Temple's bound with a proved gap for a 16-site piece of the square lattice in the Hubbard model

The sites, with one orbital each, lie on a square grid:

 1   2
 3   4   5   6   7
 8   9  10  11  12
        13  14  15
        16

The 22 nearest-neighbour bonds are 1–2, 3–4–5–6–7, 8–9–10–11–12, 13–14–15, 1–3, 2–4, 3–8, 4–9, 5–10, 6–11, 7–12, 10–13, 11–14, 12–15 and 13–16. The Hamiltonian is H = −t Σ hᵢⱼ + U Σ nᵢ↑nᵢ↓, where hᵢⱼ = Σσ (c†ᵢσ cⱼσ + h.c.) hops along a bond. Here t = 1 and U = 2, so energies are in units of t.

With four electrons and total spin 1, this finite lattice model has 7,140 multiplets, with energies E₀ ≤ E₁ ≤ …. We bound E₀ from both sides, using only products of the Hamiltonian with vectors.

Bounds are rounded outwards: lower ones (including Temple's ρ) down, and upper ones (the mean energies) up. Differences and percentages come from the printed numbers.

Temple's inequality says that a state with mean energy m and variance σ² gives E₀ ≥ m − σ²/(ρ − m), provided that m < ρ ≤ E₁. It follows from ⟨(H − E₀)(H − ρ)⟩ ≥ 0. A Ritz value for E₁ is an upper bound, so it can't serve as ρ. But the repulsion is positive, so no level Eⱼ falls as U grows, and at U = 0 all are known. The one-electron levels are ±3.0584, ±2.4649, ±1.6577, ±1.4783, ±1.0229, ±0.6206, ±0.4013 and ±0.2125. Listing their occupations from the lowest up, the free triplets begin:

level | occupations | energy
E₀ | 211 | −10.2394
E₁ | 2101 | −10.0600
E₂ | 121 | −9.6459
E₃ | 21001 | −9.6046
E₄ | 1201 | −9.4665
E₅ | 2011 | −9.2528

The free E₁ gives ρ = −10.060, but at U = 2 the best trial state has m = −9.906011, which is above it. So start from E₂ ≥ −9.646 and raise U in steps, with the start and the steps planned from the numerical low spectrum up to the final U. Eⱼ ≥ x means that at most j levels lie below x, so finding i of them in a window under x leaves at most j − i below the window, there and at all larger U. Residuals verify each value to 10⁻⁴ (0.02 s in all, without the planning).

U | known | eigenvalues found below that | conclusion
2 | E₂ ≥ −9.646 | −9.7285 | E₁ ≥ −9.729

So ρ = −9.729 is valid at U = 2. The trial states are Lanczos vectors grown from the free ground triplet, which has Σ⟨nᵢ↑nᵢ↓⟩ = 0.0012 + 0.0020 + 0.0065 + 0.0245 + 0.0123 + 0.0172 + 0.0066 + 0.0021 + 0.0141 + 0.0455 + 0.0371 + 0.0146 + 0.0196 + 0.0118 + 0.0022 + 0.0006 = 0.2179, and so m ≈ −10.2394 + 2×0.2179. The tridiagonal matrix begins with −9.80, −1.88, −2.62, −2.91, −2.77 on its diagonal and 0.83, 2.74, 3.09, 3.09 beside it. Lehmann's bound is Temple's for the vector of the same Krylov space that makes it highest. Widths are shares of the 0.103 that m gains in all.

Lanczos steps | m ≥ E₀ | σ² | ρ − m | Temple | width | Lehmann | width
0 | −9.803 | 0.682 | 0.074 | −19.1 | 9026% | −19.1 | 9026%
1 | −9.888 | 0.0789 | 0.159 | −10.39 | 487% | −10.34 | 439%
2 | −9.9006 | 0.0186 | 0.1716 | −10.01 | 106% | −9.987 | 84%
3 | −9.904 | 0.00586 | 0.175 | −9.938 | 33% | −9.928 | 23%
4 | −9.9050 | 0.00208 | 0.1760 | −9.917 | 12% | −9.9129 | 7.7%
6 | −9.9057 | 0.000592 | 0.1767 | −9.9091 | 3.3% | −9.9074 | 1.7%
8 | −9.90590 | 0.000236 | 0.17690 | −9.9073 | 1.4% | −9.90641 | 0.50%
10 | −9.90597 | 0.000104 | 0.17697 | −9.90656 | 0.57% | −9.90617 | 0.19%
12 | −9.905997 | 0.000037 | 0.176997 | −9.90621 | 0.21% | −9.906071 | 0.072%
15 | −9.906011 | 0.0000169 | 0.177011 | −9.906107 | 0.093% | −9.906033 | 0.021%

Taking E₀ ≈ −9.906011, after two steps the upper bound is off by 0.0054 and Temple's by 0.10. The inequality allows the admixed states to sit at ρ, 0.177 above E₀, while their typical excitation energy σ²/(m − E₀) is 0.0186/0.0054 ≈ 3.4. Temple's last bound is −9.906107, and Lehmann's best gives −9.906033 ≤ E₀ ≤ −9.906011. This triplet is nondegenerate, with the next at least 0.177011 higher.